A sum of squares for a Heisenberg magnet on a graph of seven sites and ten bonds

Site i has spin sᵢ and spin vector Sᵢ (ħ = 1). Enclose the lowest eigenvalue E₀ of
  (a) H = S₁·S₂ + S₂·S₃ + S₂·S₄ + S₂·S₅ + S₄·S₅ + S₄·S₆ + S₄·S₇ + S₅·S₆ + S₅·S₇ + S₆·S₇, with all spins 1/2
  (b) H = 4S₁·S₂ + S₂·S₃ + S₂·S₄ + S₂·S₅ + 4S₄·S₅ + 3S₄·S₆ + S₄·S₇ + 3S₅·S₆ + S₅·S₇ + S₆·S₇, with all spins 1/2

Bounds are rounded outwards (lower ones down, upper ones up). Percentages come from the rounded numbers as printed.

(a) The aim is to write the energy as a constant plus squares A†A, whose means cannot be negative. Write [i j] for 4Sᵢ·Sⱼ. For spins ½, [i j]² = 3 − 2[i j] and [i j][j k] + [j k][i j] = 2[i k]. H is unchanged by the site permutations (1 3), (4 5) and (6 7). Average the ground state over the group that these generate, and write ≃ between operators that then have equal means. Let K = 4H ≃ 2[1 2] + 2[2 4] + [4 5] + 4[4 6] + [6 7], and take
  A₁ = 9 + 2[1 2] + 2[2 3] + 2[2 4] + [2 5] + [2 6]
    A₁² = 123 + 28[1 2] + 28[2 3] + 28[2 4] + 16[2 5] + 16[2 6] + 8[1 3] + 8[1 4] + 4[1 5] + 4[1 6] + 8[3 4] + 4[3 5] + 4[3 6] + 4[4 5] + 4[4 6] + 2[5 6] ≃ 123 + 56[1 2] + 44[2 4] + 16[2 6] + 8[1 3] + 24[1 4] + 8[1 6] + 4[4 5] + 6[4 6]
  A₂ = 7 + [2 4] − [3 4] + 2[4 5] + 2[4 6] + 2[4 7]
    A₂² = 91 + 12[2 4] − 16[3 4] + 20[4 5] + 20[4 6] + 20[4 7] − 2[2 3] + 4[2 5] + 4[2 6] + 4[2 7] − 4[3 5] − 4[3 6] − 4[3 7] + 8[5 6] + 8[5 7] + 8[6 7] ≃ 91 + 16[2 4] − 20[1 4] + 20[4 5] + 56[4 6] − 2[1 2] + 8[2 6] − 8[1 6] + 8[6 7]
  A₃ = 3 + [5 6] + [5 7] + [6 7]
    A₃² = 18 + 6[5 6] + 6[5 7] + 6[6 7] ≃ 18 + 12[4 6] + 6[6 7]
  A₄ = [2 4] + [2 5] + 2[2 6] + [2 7]
    A₄² = 21 − 2[2 4] + 2[4 5] + 4[4 6] + 2[4 7] − 2[2 5] + 4[5 6] + 2[5 7] − 8[2 6] + 4[6 7] − 2[2 7] ≃ 21 − 4[2 4] + 2[4 5] + 12[4 6] − 10[2 6] + 4[6 7]
Let W = 3A₁² + 3A₂² + 6A₃² + 5A₄², and compare it with the energy term by term:
operator | coefficient in W | in 80K
[1 2] | 3·56 + 3·(−2) = 162 | 160
[2 4] | 3·44 + 3·16 + 5·(−4) = 160 | 160
[4 5] | 3·4 + 3·20 + 5·2 = 82 | 80
[4 6] | 3·6 + 3·56 + 6·12 + 5·12 = 318 | 320
[6 7] | 3·8 + 6·6 + 5·4 = 80 | 80
[2 6] | 3·16 + 3·8 + 5·(−10) = 22 | 0
[1 3] | 3·8 = 24 | 0
[1 4] | 3·24 + 3·(−20) = 12 | 0
[1 6] | 3·8 + 3·(−8) = 0 | 0
1 | 3·123 + 3·91 + 6·18 + 5·21 = 855 | 0
So 80K ≃ W − 855 − 2[1 2] − 2[4 5] + 2[4 6] − 22[2 6] − 24[1 3] − 12[1 4]. As ⟨W⟩ ≥ 0 and each bracket is −3 or 1, 4E₀ ≥ (−855 − 2 − 2 − 6 − 22 − 24 − 12)/80 = −11.5375.

For an upper bound, take 2a − 2b − c − d, where a = (1,2)(4,6)(5,7), b = (2,3)(4,6)(5,7), c = (1,6)(2,5)(4,7), d = (1,7)(2,4)(5,6) are products of singlets (↑↓ − ↓↑)/√2, with the free spin up. Between two of them, Sᵢ·Sⱼ is −3/4 or 3/4 times the overlap if their bonds link i to j in an odd or even number of steps, and otherwise 0. So
  ⟨a|H|a⟩ = (3/4)(−1 − 1 − 1) = −9/4
  ⟨a|b⟩ = −1/2, ⟨a|H|b⟩ = (−3/8)(−1 − 1 − 1 − 1) = 3/2
  ⟨a|c⟩ = −1/4, ⟨a|H|c⟩ = (−3/16)(−1 − 1 − 1 + 1 − 1 − 1 − 1 − 1 + 1) = 15/16
  ⟨a|d⟩ = −1/4, ⟨a|H|d⟩ = (−3/16)(−1 − 1 − 1 + 1 − 1 − 1 − 1 − 1 + 1) = 15/16
  ⟨b|H|b⟩ = (3/4)(−1 − 1 − 1) = −9/4
  ⟨b|c⟩ = 1/8, ⟨b|H|c⟩ = (3/32)(−1 − 1 − 1 − 1 + 1 − 1 − 1 − 1 − 1 + 1) = −9/16
  ⟨b|d⟩ = 1/8, ⟨b|H|d⟩ = (3/32)(−1 − 1 − 1 − 1 + 1 − 1 − 1 − 1 − 1 + 1) = −9/16
  ⟨c|H|c⟩ = (3/4)(−1 − 1) = −3/2
  ⟨c|d⟩ = 1/4, ⟨c|H|d⟩ = (3/16)(−1 − 1 − 1 + 1 − 1 − 1 − 1 − 1 + 1) = −15/16
  ⟨d|H|d⟩ = (3/4)(−1 − 1) = −3/2
and ⟨H⟩ = [4·(−9/4) − 8·(3/2) − 4·(15/16) − 4·(15/16) + 4·(−9/4) + 4·(−9/16) + 4·(−9/16) − 3/2 + 2·(−15/16) − 3/2]/[4 − 8·(−1/2) − 4·(−1/4) − 4·(−1/4) + 4 + 4·(1/8) + 4·(1/8) + 1 + 2·(1/4) + 1] = −75/28 ≤ −2.6785.

Hence −2.8844 ≤ E₀ ≤ −2.6785, a gap of 7.7% of the trial energy's depth below the spectrum's mean (at 0). Numerically (uncertified) E₀ ≈ −2.7564, so the lower bound has 62% of the slack.

(b) H is unchanged by the site permutation (4 5). Average the ground state over the group that this generates, and write ≃ between operators that then have equal means. Let K = 4H ≃ 4[1 2] + [2 3] + 2[2 4] + 4[4 5] + 6[4 6] + 2[4 7] + [6 7], and take
  A₁ = [4 6] − [5 7]
    A₁² = 6 − 2[4 6] − 2[4 6][5 7] − 2[5 7] ≃ 6 − 2[4 6] − 2[4 6][5 7] − 2[4 7]
  A₂ = 13 + 4[1 2] + [2 3] + [2 4] + [2 5]
    A₂² = 226 + 72[1 2] + 24[2 3] + 24[2 4] + 24[2 5] + 8[1 3] + 8[1 4] + 8[1 5] + 2[3 4] + 2[3 5] + 2[4 5] ≃ 226 + 72[1 2] + 24[2 3] + 48[2 4] + 8[1 3] + 16[1 4] + 4[3 4] + 2[4 5]
  A₃ = [1 4] + [1 5]
    A₃² = 6 − 2[1 4] + 2[4 5] − 2[1 5] ≃ 6 − 4[1 4] + 2[4 5]
  A₄ = 6 + 2[4 5] + 2[4 6] + [4 7] + [5 6]
    A₄² = 66 + 20[4 5] + 20[4 6] + 10[4 7] + 18[5 6] + 4[5 7] + 4[6 7] + 2[4 7][5 6] ≃ 66 + 20[4 5] + 38[4 6] + 14[4 7] + 4[6 7] + 2[4 6][5 7]
Let W = 4A₁² + A₂² + 4A₃² + 4A₄²:
operator | in W | in 24K
[1 2] | 72 | 96
[2 3] | 24 | 24
[2 4] | 48 | 48
[4 5] | 2 + 4·2 + 4·20 = 90 | 96
[4 6] | 4·(−2) + 4·38 = 144 | 144
[4 7] | 4·(−2) + 4·14 = 48 | 48
[6 7] | 4·4 = 16 | 24
[4 6][5 7] | 4·(−2) + 4·2 = 0 | 0
[1 3] | 8 | 0
[1 4] | 16 + 4·(−4) = 0 | 0
[3 4] | 4 | 0
1 | 4·6 + 226 + 4·6 + 4·66 = 538 | 0
So 24K ≃ W − 538 + 24[1 2] + 6[4 5] + 8[6 7] − 8[1 3] − 4[3 4]. Thus 4E₀ ≥ (−538 − 72 − 18 − 24 − 8 − 4)/24 = −83/3 ≥ −27.6667.

For an upper bound, take 5a − b, where a = (1,2)(4,5)(6,7), b = (2,3)(4,5)(6,7). So
  ⟨a|H|a⟩ = (3/4)(−4 − 4 − 1) = −27/4
  ⟨a|b⟩ = −1/2, ⟨a|H|b⟩ = (−3/8)(−4 − 1 − 4 − 1) = 15/4
  ⟨b|H|b⟩ = (3/4)(−1 − 4 − 1) = −9/2
and ⟨H⟩ = [25·(−27/4) − 10·(15/4) − 9/2]/[25 − 10·(−1/2) + 1] = −843/124 ≤ −6.7983.

Hence −6.9167 ≤ E₀ ≤ −6.7983, a gap of 1.7% of the trial energy's depth below the spectrum's mean (at 0). Numerically E₀ ≈ −6.8028, so the lower bound has 96% of the slack.